Temple and Schur bounds for Mn₅ as a strip of 3 edge-sharing triangles

Sites 1, 2, 4, 5 are Mn³⁺ (s = 2); site 3 is Mn⁴⁺ (s = 3/2). H = Σ J Sᵢ·Sⱼ over 7 bonds (model values, cm⁻¹):
J = 70 on 1–3
J = 60 on 3–4, 3–5
J = 50 on 2–3
J = 10 on 1–2, 4–5
J = −6 on 2–4
Bound E(S), the lowest energy of total spin S, and find the ground state's spin.

Bounds are rounded outwards (lower ones down, upper ones up), and the squared elements w and the terms of Schur's sum are rounded up. Errors and differences come from the printed numbers.

With S(…) summing spins, H is H₀ = 10 S₁·S₂ + 10 S₄·S₅ + 60 S(1,2,4,5)·S₃ plus V = 10 S₁·S₃ − 10 S₂·S₃ − 6 S₂·S₄. If S(1,2), S(4,5) and S(1,2,4,5) have spins a, b and c, H₀ has Kambe's levels ε = 5 a(a+1) + 5 b(b+1) − 30 c(c+1) + 30 S(S+1) − 232.5. Piece by piece,
  10 S₁·S₃ ≥ −10×(3/2)×(2 + 1) = −45
  −10 S₂·S₃ ≥ −10×2×(3/2) = −30
  −6 S₂·S₄ ≥ −6×2×2 = −24
So V ≥ −45 − 30 − 24 = −99.

By Weyl, a sector's nth level is at least its nth ε − 99; ρ is this bound for n = 2. Its first Kambe state has ⟨H⟩ = η ≥ E, where each bond of V adds J × projection factors × the dot product of the groups it joins. V's squared elements w to other states follow from 6j symbols, and only nonzero ones are listed. Temple gives E ≥ η − Σw/(ρ − η) if η < ρ. The Schur complement gives E ≥ L if L < ρ and Σ w/(ε − 99 − L) ≤ η − L.

S = 13/2, 20 multiplets: (a, b, c) = (4, 4, 8) at ε = −730, (3, 4, 7) at −290, (4, 3, 7) at −290, (4, 4, 7) at −250, …
  η = −730 + 10×(1/4)×(−27/2) − 10×(1/4)×(−27/2) − 6×(1/2)×(1/2)×16 = −754, and ρ = −389.
  To (3, 4, 7) at −290: w = (10 + 10)²×221/160 = 552.5
  Temple: E ≥ −754 − 552.5/365 ≥ −755.52.
  Schur: L = −755.51 works, as 552.5/366.51 ≤ 1.5075 ≤ 1.51.

S = 11/2, 34 multiplets: (a, b, c) = (3, 4, 7) at ε = −680, (4, 3, 7) at −680, (4, 4, 7) at −640, (3, 3, 6) at −300, …
  η = −680 + 10×(3/14)×(−12) − 10×(3/14)×(−12) − 6×(1/2)×(1/2)×12 = −698. The lowest ε is degenerate, so Weyl's E ≥ −779 stands.

S = 9/2, 48 multiplets: (a, b, c) = (3, 3, 6) at ε = −630, (2, 4, 6) at −620, (4, 2, 6) at −620, (3, 4, 6) at −590, …
  η = −630 + 10×(1/4)×(−21/2) − 10×(1/4)×(−21/2) − 6×(1/2)×(1/2)×9 = −643.5, and ρ = −719.
  To (2, 4, 6) at −620: w = 6²×12/7 < 61.72
  To (4, 2, 6) at −620: w = 6²×12/7 < 61.72
  To (3, 4, 6) at −590: w = 6²×21/16 = 47.25
  To (4, 3, 6) at −590: w = (10 + 10 − 2×6)²×21/64 = 21
  To (4, 4, 6) at −550: w = 6²×15/112 < 4.822
  To (2, 3, 5) at −300: w = (10 + 10)²×351/154 < 911.7
  To (4, 3, 5) at −230: w = (10 + 10)²×45/4928 < 3.653
  Temple fails, as η ≥ ρ.
  Schur: L = −720.72 works, as 61.72/1.72 + 61.72/1.72 + 47.25/31.72 + 21/31.72 + 4.822/71.72 + 911.7/321.72 + 3.653/391.72 ≤ 35.884 + 35.884 + 1.49 + 0.663 + 0.068 + 2.834 + 0.01 = 76.833 ≤ 77.22.

Diagonalization certifies −755.24042 ≤ E(13/2) ≤ −755.24041. Errors from that upper end, relative to η − E ≈ −754 + 755.24041 = 1.24041, with Schur and Ritz keeping the lowest Kambe states exactly:
  Weyl: ≥ −829 (5946%)
  Temple: ≥ −755.52 (23%)
  1 state: ≥ −755.51 (22%), ≤ −754 (100%)
  3 states: ≥ −755.24097 (0.045%), ≤ −755.2355 (0.40%)
  5 states: ≥ −755.24096 (0.044%), ≤ −755.2356 (0.39%)
  9 states: ≥ −755.24042 (<0.01%), ≤ −755.24038 (<0.01%)
With the true second level, about −316.62, in place of ρ, Temple's formula would give −754 − 552.5/437.38 ≈ −755.263, an error of 1.8%.

For other spins Weyl gives E(7/2) ≥ −669 from (2, 3, 5), E(5/2) ≥ −609 from (2, 2, 4), E(3/2) ≥ −539 from (1, 2, 3), and no less for the rest. That leaves S = 11/2 and 13/2 open. With every sector diagonalized, E(13/2) ≤ −755.24041 and any other spin has E ≥ −707.254, so 13/2 is lowest, by at least 47.98641 cm⁻¹.